A sum of squares for the transverse-field Ising model on a graph of five sites and seven bonds

Each site has a spin ½ with Pauli matrices X, Y, Z, and a string is a product of these. Enclose the lowest eigenvalue E₀ of
  (a) H = Z₁Z₂ + Z₁Z₃ + Z₁Z₄ + Z₂Z₃ + Z₂Z₄ + Z₃Z₄ + Z₄Z₅ − 2X₁ − 2X₂ − 2X₃ − 2X₄ − 2X₅
  (b) H = −4Z₁Z₂ − 4Z₁Z₃ − 4Z₁Z₄ − 4Z₂Z₃ − 4Z₂Z₄ − 4Z₃Z₄ − 4Z₄Z₅ − X₁ − X₂ − X₃ − X₄ − X₅
  (c) H = Z₁Z₂ + Z₁Z₃ + 2Z₁Z₄ + Z₂Z₃ + 2Z₂Z₄ + 2Z₃Z₄ + 2Z₄Z₅ − X₁ − X₂ − X₃ − 4X₄ − X₅

Bounds are rounded outwards (lower ones down, upper ones up). Unless stated otherwise, percentages come from the rounded numbers as printed.

(a) Giving each term its own lowest eigenvalue, E₀ ≥ −17. The aim is to write the energy as a constant plus squares A†A, whose means cannot be negative. H is unchanged by the site permutations (1 2 3) and (1 2). Average the ground state over the group that these generate, and write ≃ between operators that then have equal means. Then H ≃ 3Z₁Z₂ + 3Z₁Z₄ + Z₄Z₅ − 6X₁ − 2X₄ − 2X₅. In A†A, two strings with real coefficients leave a cross term only if they commute, and a relative factor i reverses that. Take
  A₁ = 8 − 8X₃ + 2iZ₁Y₃ + 2iZ₂Y₃ + 3iY₃Z₄
    A₁†A₁ = 145 − 128X₃ + 32Z₁Z₃ + 32Z₂Z₃ + 48Z₃Z₄ + 8Z₁Z₂ + 12Z₁Z₄ + 12Z₂Z₄ ≃ 145 − 128X₁ + 72Z₁Z₂ + 72Z₁Z₄
  A₂ = 4 + Z₄Z₅ − 4X₄
    A₂² = 33 + 8Z₄Z₅ − 32X₄
  A₃ = Z₄ + 4Z₅ − 4iY₅
    A₃†A₃ = 33 + 8Z₄Z₅ − 32X₅
Let W = 2A₁†A₁ + 3A₂² + 3A₃†A₃, and compare it with the energy term by term:
operator | coefficient in W | in 48H
Z₁Z₂ | 2·72 = 144 | 144
Z₁Z₄ | 2·72 = 144 | 144
Z₄Z₅ | 3·8 + 3·8 = 48 | 48
X₁ | 2·(−128) = −256 | −288
X₄ | 3·(−32) = −96 | −96
X₅ | 3·(−32) = −96 | −96
1 | 2·145 + 3·33 + 3·33 = 488 | 0
So 48H ≃ W − 488 − 32X₁. As ⟨W⟩ ≥ 0 and no string's mean exceeds 1 in size, E₀ ≥ (−488 − 32)/48 = −65/6 ≥ −10.8334.

For an upper bound, take these blocks side by side (unnormalized, with Z = 1 on ↑):
  3|↑↑⟩ + 4|↑↓⟩ + 4|↓↑⟩ + 3|↓↓⟩ on sites 1 and 2, with ⟨X₁⟩ = ⟨X₂⟩ = 24/25, ⟨Z₁⟩ = ⟨Z₂⟩ = 0, ⟨Z₁Z₂⟩ = −7/25
  3|↑↑↑⟩ + 4|↑↑↓⟩ + 5|↑↓↑⟩ + 4|↑↓↓⟩ + 4|↓↑↑⟩ + 5|↓↑↓⟩ + 4|↓↓↑⟩ + 3|↓↓↓⟩ on sites 3, 4 and 5, with ⟨X₃⟩ = ⟨X₅⟩ = 32/33, ⟨Z₃⟩ = ⟨Z₄⟩ = 0, ⟨X₄⟩ = 31/33, ⟨Z₃Z₄⟩ = ⟨Z₄Z₅⟩ = −8/33
A term's mean is the product of its parts' means in the blocks. This gives ⟨H⟩ = −7/25 − 8/33 − 8/33 − 2·(24/25) − 2·(24/25) − 2·(32/33) − 2·(31/33) − 2·(32/33) = −8549/825 ≤ −10.3624.

Hence −10.8334 ≤ E₀ ≤ −10.3624, a gap of 4.5% of the trial energy's depth below the spectrum's mean (at 0). Numerically (uncertified) E₀ ≈ −10.6222, so the upper bound has 55% of the slack. Of the unrounded lower bound's slack in the ground state, in shares rounded to add up, the squares in turn hold 48%, 38%, 1%, and the leftover terms 13%.

(b) Term by term, E₀ ≥ −33. Average as before. Then H ≃ −12Z₁Z₂ − 12Z₁Z₄ − 4Z₄Z₅ − 3X₁ − X₄ − X₅. Take
  A₁ = 12 − 12Z₃Z₄ − X₃ + iZ₃Y₄
    A₁†A₁ = 290 − 288Z₃Z₄ − 24X₃ − 24X₄ − 2Y₃Y₄ ≃ 290 − 288Z₁Z₄ − 24X₁ − 24X₄ − 2Y₁Y₄
  A₂ = 4 − 4Z₄Z₅ + iZ₄Y₅
    A₂†A₂ = 33 − 32Z₄Z₅ − 8X₅
  A₃ = 6Z₂ − 6Z₃ − iY₂
    A₃†A₃ = 73 − 72Z₂Z₃ − 12X₂ ≃ 73 − 72Z₁Z₂ − 12X₁
Let W = A₁†A₁ + 3A₂†A₂ + 4A₃†A₃:
operator | in W | in 24H
Z₁Z₂ | 4·(−72) = −288 | −288
Z₁Z₄ | −288 | −288
Z₄Z₅ | 3·(−32) = −96 | −96
X₁ | −24 + 4·(−12) = −72 | −72
X₄ | −24 | −24
X₅ | 3·(−8) = −24 | −24
Y₁Y₄ | −2 | 0
1 | 290 + 3·33 + 4·73 = 681 | 0
So 24H ≃ W − 681 + 2Y₁Y₄. Thus E₀ ≥ (−681 − 2)/24 = −683/24 ≥ −28.4584.

For an upper bound, take these blocks side by side:
  |↑↑⟩ on sites 1 and 2, with ⟨X₁⟩ = ⟨X₂⟩ = 0, ⟨Z₁⟩ = ⟨Z₂⟩ = ⟨Z₁Z₂⟩ = 1
  6|↑↑↑⟩ + |↑↑↓⟩ on sites 3, 4 and 5, with ⟨X₃⟩ = ⟨X₄⟩ = 0, ⟨Z₃⟩ = ⟨Z₄⟩ = ⟨Z₃Z₄⟩ = 1, ⟨X₅⟩ = 12/37, ⟨Z₄Z₅⟩ = 35/37
This gives ⟨H⟩ = −4 − 4 − 4 − 4 − 4 − 4 − 4·(35/37) − 12/37 = −1040/37 ≤ −28.1081.

Hence −28.4584 ≤ E₀ ≤ −28.1081, a gap of 1.2% of the trial energy's depth below the spectrum's mean (at 0). Numerically E₀ ≈ −28.2801, so the lower bound has 51% of the slack. The squares hold 1%, 5%, 47%, and the leftover terms 47%.

(c) Term by term, E₀ ≥ −19. Average as before. Then H ≃ 3Z₁Z₂ + 6Z₁Z₄ + 2Z₄Z₅ − 3X₁ − 4X₄ − X₅. Take
  A₁ = 7 + 4Z₄Z₅ − 8X₄ + 2iY₁Z₄ + 2iZ₂Y₄ + 2iZ₃Y₄ + Z₁Z₅ + Z₂Z₅
    A₁†A₁ = 143 + 56Z₄Z₅ − 112X₄ + 14Z₁Z₅ + 14Z₂Z₅ + 16Z₃X₄Z₅ + 8Z₁Z₄ + 40Z₂Z₄ − 32Y₁Y₄ + 32Z₃Z₄ − 16Z₁X₄Z₅ + 4X₁Z₄Z₅ + 8Z₂Z₃ + 2Z₁Z₂ ≃ 143 + 56Z₄Z₅ − 112X₄ + 28Z₁Z₅ + 80Z₁Z₄ − 32Y₁Y₄ + 4X₁Z₄Z₅ + 10Z₁Z₂
  A₂ = 7 + 2Z₄Z₅ − 2X₂ − 5X₅ + 2iZ₁Y₂ − Z₁Z₅ − 2Z₂Z₅ − Z₃Z₅
    A₂†A₂ = 92 + 28Z₄Z₅ − 28X₂ − 70X₅ − 14Z₁Z₅ − 28Z₂Z₅ − 14Z₃Z₅ − 8X₂Z₄Z₅ − 4Z₁Z₄ − 8Z₂Z₄ − 4Z₃Z₄ + 20X₂X₅ + 12Z₁Z₂ − 4Z₁X₂Z₅ + 4X₂Z₃Z₅ + 2Z₁Z₃ + 4Z₂Z₃ ≃ 92 + 28Z₄Z₅ − 28X₁ − 70X₅ − 56Z₁Z₅ − 8X₁Z₄Z₅ − 16Z₁Z₄ + 20X₁X₅ + 18Z₁Z₂
  A₃ = 11Z₁ + 3Z₂ + 4Z₃ + 8Z₄ − 8iY₁ − 4iY₄
    A₃†A₃ = 290 + 66Z₁Z₂ + 88Z₁Z₃ + 176Z₁Z₄ − 176X₁ + 24Z₂Z₃ + 48Z₂Z₄ + 64Z₃Z₄ − 64X₄ + 64Y₁Y₄ ≃ 290 + 178Z₁Z₂ + 288Z₁Z₄ − 176X₁ − 64X₄ + 64Y₁Y₄
Let W = 2A₁†A₁ + A₂†A₂ + A₃†A₃:
operator | in W | in 72H
Z₁Z₂ | 2·10 + 18 + 178 = 216 | 216
Z₁Z₄ | 2·80 − 16 + 288 = 432 | 432
Z₄Z₅ | 2·56 + 28 = 140 | 144
X₁ | −28 − 176 = −204 | −216
X₄ | 2·(−112) − 64 = −288 | −288
X₅ | −70 | −72
Z₁Z₅ | 2·28 − 56 = 0 | 0
Y₁Y₄ | 2·(−32) + 64 = 0 | 0
X₁Z₄Z₅ | 2·4 − 8 = 0 | 0
X₁X₅ | 20 | 0
1 | 2·143 + 92 + 290 = 668 | 0
So 72H ≃ W − 668 + 4Z₄Z₅ − 12X₁ − 2X₅ − 20X₁X₅. Thus E₀ ≥ (−668 − 4 − 12 − 2 − 20)/72 = −353/36 ≥ −9.8056.

For an upper bound, start from the state with X₁ = X₂ = X₃ = X₄ = X₅ = 1. With c = cos θ and s = sin θ, U = exp(iθG/2) has U†PU = cP + i·sPG if P anticommutes with G. Apply U in turn for
  G = Z₁Y₄, c₁ = 12/13, s₁ = −5/13
  G = Z₄Y₅, c₂ = 12/13, s₂ = −5/13
  G = Y₂Z₄, c₃ = 12/13, s₃ = −5/13
  G = Z₃Y₄, c₄ = 24/25, s₄ = −7/25
Only products of the fixed strings have nonzero means in the starting state, so ⟨Z₁Z₂⟩ = s₁s₃ = 25/169, ⟨Z₁Z₃⟩ = ⟨Z₂Z₃⟩ = 0, ⟨Z₁Z₄⟩ = s₁c₄ = −24/65, ⟨Z₂Z₄⟩ = s₃c₄ = −24/65, ⟨Z₃Z₄⟩ = c₁c₂c₃s₄ = −12096/54925, ⟨Z₄Z₅⟩ = s₂c₄ = −24/65, ⟨X₁⟩ = c₁ = 12/13, ⟨X₂⟩ = c₃ = 12/13, ⟨X₃⟩ = c₄ = 24/25, ⟨X₄⟩ = c₁c₂c₃c₄ = 41472/54925, ⟨X₅⟩ = c₂ = 12/13. This gives ⟨H⟩ = 25/169 + 2·(−24/65) + 2·(−24/65) + 2·(−12096/54925) + 2·(−24/65) − 12/13 − 12/13 − 24/25 − 4·(41472/54925) − 12/13 ≤ −9.2574.

Hence −9.8056 ≤ E₀ ≤ −9.2574, a gap of 5.9% of the trial energy's depth below the spectrum's mean (at 0). Numerically E₀ ≈ −9.5496, so the upper bound has 53% of the slack. The squares hold 21%, 20%, 20%, and the leftover terms 39%.